Sturmian bounds for H₁₀⁹⁺ as a pentagonal prism

Nuclei 1–5 (charge 1) are at height z = 1.5, 2.55 from the z axis, at azimuths 0°, 72°, …, 288°; nuclei 6–10 (charge 1) are at height z = −1.5, 2.55 from the z axis, at azimuths 0°, 72°, …, 288°. They are held fixed. An electron in ℝ³, at distances r₁, …, r₁₀ from them, has H = −½Δ − 1/r₁ − … − 1/r₁₀ in atomic units. We enclose its ground energy E.

Bounds are rounded outwards (lower ones down, upper ones up). Gaps come from the printed bounds.

The point group D₅h makes all 10 sites equivalent. The table gives the distances Rᵢⱼ, the potential of the other charges Zⱼ, and ⟨H⟩ (rounded up) in each nucleus's own 1s orbital. Distances, overlaps and matrices are shown rounded, but used unrounded.
site | to 1–10 | Σ Zⱼ/Rᵢⱼ | 1s energy
1 | 2.998 (×2), 3, 4.24 (×2), 4.85 (×2), 5.70 (×2) | 2.24 | −2.72
Site 1 gives E ≤ −2.72, and merging all 10 units of charge gives E ≥ −50.

In the inner product of −½Δ + k²/2, k/rᵢ = Σₙ Pᵢₙ/n, where Pᵢₙ projects on the n² Sturmians of shell n about site i (hydrogen orbitals, all with exponent k). So H ≥ −k²/2 exactly when K = Σ ZᵢPᵢₙ/n is at most k (Birman–Schwinger). Past shell N, replacing 1/n by 1/(N+1) raises K and gives a lower bound on E, while replacing it by 0 gives an upper bound. As Σₙ Pᵢₙ = 1, either leaves a finite matrix.

For N = 1, K ≤ 5 + ½Σ ZᵢPᵢ₁, and that sum's nonzero eigenvalues are those of Mᵢⱼ = S(Rᵢⱼ)Zⱼ, with the overlap S(R) = (1+kR)e^(−kR). For a positive v, the top one lies between the least and greatest (Mv)ᵢ/vᵢ (Collatz–Wielandt). At k = 5.6, S(2.998) = 9.1×10⁻⁷ and the rest are under 0.0005. Each row sums to 1 + 2×9.1×10⁻⁷ + …, which unrounded is at most 1.001. So K ≤ 5 + 1.001/2 ≤ 5.6, and E ≥ −15.68.
For the upper bound, K ≥ Σ ZᵢPᵢ₁. At k = 1.32, S(2.998) = 0.095, S(3) = 0.095, S(4.24) = 0.024, S(4.85) = 0.012 and S(5.70) = 0.0046. Each row sums to 1 + 2×0.095 + 0.095 + 2×0.024 + 2×0.012 + 2×0.0046, which unrounded is at least 1.366. So K reaches 1.366 ≥ 1.32, and E ≤ −0.8712.

More shells, with k tuned, give these bounds in interval arithmetic. Only functions invariant under D₅h are needed, as the ground state is positive.
N | functions | tail 10/(N+1) | lower | upper | gap/(−E) | time
1 | 1 | 5 | −15.2 | −0.9 | 455% | 30 ms
2 | 4 | 10/3 | −8.01 | −1.30 | 214% | 30 ms
3 | 10 | 5/2 | −5.29 | −1.80 | 111% | 30 ms
4 | 20 | 2 | −3.98 | −2.29 | 54% | 20 ms
6 | 56 | 10/7 | −3.23 | −2.96 | 8.6% | 30 ms
8 | 120 | 10/9 | −3.162 | −3.115 | 1.5% | 50 ms
12 | 364 | 10/13 | −3.148 | −3.136 | 0.38% | 0.3 s
16 | 816 | 10/17 | −3.1453 | −3.1412 | 0.13% | 1.8 s
20 | 1540 | 10/21 | −3.1445 | −3.1424 | 0.067% | 7.0 s
From N = 12 to 20 the gap falls like N^−3.4. The upper bound passes site 1's −2.72 by N = 6. An uncertified Ritz calculation in 466 Gaussians gives −3.1436.

A cut only misprices the weight beyond it. Here, uncertified, are the N = 20 trial state's weights ⟨Pᵢₙ⟩ in percent, the Gaussians' ⟨1/rᵢ⟩ = −∂E/∂Zᵢ, and the same derivative of the N = 2 lower bound.
site | n=1 | 2 | 3 | 4 | 5 | 6 | 7 | n>7 | ⟨1/rᵢ⟩ | at N=2
1 | 3.0 | 6.3 | 12.4 | 20.1 | 22.9 | 17.6 | 9.8 | 7.9 | 0.343 | 1.60
So ⟨−½Δ⟩ ≈ −3.144 + 10×0.343 ≈ 0.29.

Multiplying every length by t, at N = 16, with the nuclear repulsion U ≥ 11.17/t:
t | E | gap/(−E) | E + U at least
0.25 | [−10.4127, −10.4110] | 0.016% | 34.2
0.5 | [−5.8364, −5.8343] | 0.036% | 16.5
0.75 | [−4.0782, −4.0754] | 0.069% | 10.8
1 | [−3.1453, −3.1412] | 0.13% | 8.02
1.25 | [−2.5683, −2.5618] | 0.25% | 6.36
1.5 | [−2.180, −2.168] | 0.55% | 5.26
2 | [−1.705, −1.672] | 2.0% | 3.88